The ground-state spin of Cr₁₄ as a closed ladder of 7 rungs with crossed diagonals

All 14 sites are Cr³⁺ (s = 3/2). H = Σ J Sᵢ·Sⱼ over 35 bonds (model values, cm⁻¹):
J = 20 on 1–8, 2–9, 3–10, 4–11, 5–12, 6–13, 7–14
J = 4 on the path 1–2–…–14, 1–7, 1–9, 1–14, 2–8, 2–10, 3–9, 3–11, 4–10, 4–12, 5–11, 5–13, 6–12, 6–14, 7–13, 8–14
Without diagonalizing, which total spin from 0 to 21 has the least energy E(S)? M is the total Sᶻ.

Bounds are rounded outwards (lower ones down, upper ones up) unless marked “about”. Differences come from the printed bounds.

Lieb–Mattis fails on the loop 1–2–8–1, with its 3 antiferromagnetic bonds. A best collinear state turns 2…8 down and frustrates 14 bonds, for an energy −567 + 2×126 = −315 and |M| = 0.

S(A) sums the spins on the sites A, and a ⊗ b → c gives the sizes of two spins and of their sum. In a coupled state Sᵢ acts as gᵢS(A) (projection theorem), with g = 1 at first. Joining A to B adds the energy K times the product S(A)·S(B), where K = Σ J gᵢgⱼ over the bonds between them:
  S₅ with S₁₂, 3/2 ⊗ 3/2 → 0: product (0 − 3.75 − 3.75)/2 = −3.75, K = 20, energy −75.
  S₆ with S₁₃, 3/2 ⊗ 3/2 → 0: product (0 − 3.75 − 3.75)/2 = −3.75, K = 20, energy −75.
  S₃ with S₁₀, 3/2 ⊗ 3/2 → 0: product (0 − 3.75 − 3.75)/2 = −3.75, K = 20, energy −75.
  S₄ with S₁₁, 3/2 ⊗ 3/2 → 0: product (0 − 3.75 − 3.75)/2 = −3.75, K = 20, energy −75.
  S₂ with S₉, 3/2 ⊗ 3/2 → 0: product (0 − 3.75 − 3.75)/2 = −3.75, K = 20, energy −75.
  S₇ with S₁₄, 3/2 ⊗ 3/2 → 0: product (0 − 3.75 − 3.75)/2 = −3.75, K = 20, energy −75.
  S₁ with S₈, 3/2 ⊗ 3/2 → 0: product (0 − 3.75 − 3.75)/2 = −3.75, K = 20, energy −75.
So min E ≤ −7×75 = −525, with S = 0. DMRG finds nothing lower, which leaves E(0) ≤ −525. Any sector with a lower bound above that is out.

Split H − 20M into solvable pieces and their symmetry images, whose minima add up to a lower bound. M′ is a piece's own M:
  12 S₁·S₈ − 12M′ is least at 3/2 ⊗ 3/2 → 0: 12×(−3.75) − 12×0 = −45; likewise S₂·S₉, S₃·S₁₀, S₄·S₁₁, S₅·S₁₂, S₆·S₁₃ and S₇·S₁₄
  2 S(1,2,8,9)² − 4M′ is least at spin 0: 2×0 − 4×0 = 0 [7 images]
Bonds in several pieces get their full J: 12 + 2×4 = 20 on 1–8 (and bonds equivalent by symmetry). The pieces' fields total 12 + 2×4 = 20 on every site. Subtract the squares' s(s+1) terms, 210. The sum is −7×45 − 210 = −525, so at M = S, E(S) ≥ −525 + 20S. That reaches −525 at S = 0, and excludes S ≥ 1.

A moment bound minimizes ⟨H⟩ requiring only ⟨O†O⟩ ≥ 0 for spin polynomials O of a given degree (at degree 3, scalars and vectors on connected sites), and that S² acts as S(S+1) in the moments used. Optimality adds two facts about a sector's lowest state: ⟨[H, Sᵢ·Sⱼ×Sₖ]⟩ = 0, and ⟨[O, [H, O]]⟩ ≥ 0 for O = Σ c Sᵢ·Sⱼ. Certified bounds on E(S) (costs are for S = 0):
S | multiplets | degree 1 (4 moments, <0.1 s) ≥ | degree 2 (59, 0.1 s) ≥ | + optimality (59, 0.2 s) ≥ | + degree 3 (248, 2 s) ≥ | trial ≤
0 | 679,172 | −525.01 | −525.01 | −525.01 | −525.01 | −525.00
1 | 1,933,204 | −521.01 | −512.96 | −512.96 | −512.01 | −504.99
The spins not listed are already excluded.

The pieces' line gives E(0) ≥ −525 and E(1) ≥ −505. E(0) is exactly −525 cm⁻¹. So the ground state has S = 0, as the collinear state suggests. The lowest level of another spin lies between −505 + 525 = 20 and −504.99 + 525 = 20.01 cm⁻¹ higher. In H − hM, no higher spin crosses before h = 20 cm⁻¹, about 21 T at g = 2 (0.9337 cm⁻¹ per tesla).

Uncertified, symmetrized ⟨Sᵢ·Sⱼ⟩ at S = 0 in the last relaxation (trial state in brackets), for one bond of each symmetry class: 0.00 (0.00) on 1–2, −3.75 (−3.75) on 1–8.